A Delsarte–Yudin test of the tensor product of simplices with 3 and 3 vertices with all antipodes as a ground state of exp(−r²) on S³

N = 18 classical particles lie on the unit sphere in ℝ⁴, and r is the chord between two. The energy E sums exp(−r²) over all 153 pairs, and E₀ is its minimum. The candidate is the tensor products of unit vectors to the vertices of regular simplices of 3 and 3 points, together with their negatives.

Bounds are rounded outwards (lower ones down, upper ones up). Unlike other decimals, differences from a bound (also as percentages) use its printed value.

Inner products multiply. Changing a factor contributes −1/2 and −1/2 respectively, in 2 and 2 ways. The negatives repeat each count with the opposite sign.

With t = x·y = 1 − r²/2, a pair has f(t) = exp(2t − 2). The zonal polynomials of S³ are P₁ = t, P₂ = (4t² − 1)/3, P₃ = 2t³ − t, P₄ = (16t⁴ − 12t² + 1)/5, P₅ = (16t⁵ − 16t³ + 3t)/3, … Decimals are calculated from unrounded values, and then rounded.
t | partners n | f | P₂ | P₃ | P₄ | P₅
−1 | 1 | 0.0183156 | 1 | −1 | 1 | −1
−1/2 | 4 | 0.0497871 | 0 | 1/4 | −1/5 | 0
−1/4 | 4 | 0.082085 | −1/4 | 7/32 | 1/16 | −11/64
1/4 | 4 | 0.22313 | −1/4 | −7/32 | 1/16 | 11/64
1/2 | 4 | 0.367879 | 0 | −1/4 | −1/5 | 0
So E/N = ½ Σ n f = 1.45492. The candidate's structure factors S_k = 1 + Σ n P_k are S₁ = 0, S₂ = 0, S₃ = 0, S₄ = 9/10, S₅ = 0, so it's a 3-design. Any configuration's S_k are sums of squares, and for h = Σ c_k P_k,
2E/N = 18c₀ − h(1) + Σ n (f − h) + Σ_(k≥1) c_k S_k.
A bound needs h ≤ f and c₁, c₂, … ≥ 0.

In an ideal 4-design, the 17 partners would have Σt = −1, Σt² = 7/2, Σt³ = −1, Σt⁴ = 5/4. Radau quadrature puts them at −1 and the roots of 30t² + 2t − 5, that is at −1, −0.4429, 0.3763, with weights 0.78, 7.71, 8.5. Let h touch f nearby. The divided differences of f at −1, −1/2, −1/2, 1/3, 1/3 are
order 0: 0.0183156, 0.0497871, 0.0497871, 0.263597, 0.263597
order 1: 0.0629429, 0.0995741, 0.256572, 0.527194
order 2: 0.0732626, 0.188398, 0.324747
order 3: 0.0863512, 0.163619
order 4: 0.0579508
Newton's products expand as
t + 1 = 1 + P₁
(t + 1)(t + 1/2) = 3/4 + (3/2) P₁ + (3/4) P₂
(t + 1)(t + 1/2)² = 3/4 + (7/4) P₁ + (3/2) P₂ + (1/2) P₃
(t + 1)(t + 1/2)²(t − 1/3) = 3/16 + (2/3) P₁ + P₂ + (5/6) P₃ + (5/16) P₄
So h = 0.211835 + 0.362585 P₁ + 0.242425 P₂ + 0.0914679 P₃ + 0.0181096 P₄. The slack f − h = (t + 1)(t + 1/2)²(t − 1/3)² f⁽⁵⁾(ξ)/120 is nonnegative, like every derivative of f. Hence E₀/N ≥ (18c₀ − h(1))/2 ≈ (18 × 0.211835 − 0.92642)/2, and
1.4433 ≤ E₀/N ≤ 1.4550.

These bounds differ by 0.0117, which is 3.1% of the 0.375 saved over random positions. Of the slack, 6.2% comes from t = −1/4, 2.3% from t = 1/4, 21.4% from t = 1/2 and 70.1% from S₄. The candidate is not a ground state: numerical descent reaches a verified E/N ≤ 1.4464, which is below the candidate's E/N by 0.00852, or 73% of the gap. So 1.4433 ≤ E₀/N ≤ 1.4464.

Lower degrees give 1.02 (degree 1, contacts at −0.059), 1.30 (degree 2, contacts at −1, 0.156) and 1.433 (degree 3, contacts at −0.569, 0.338).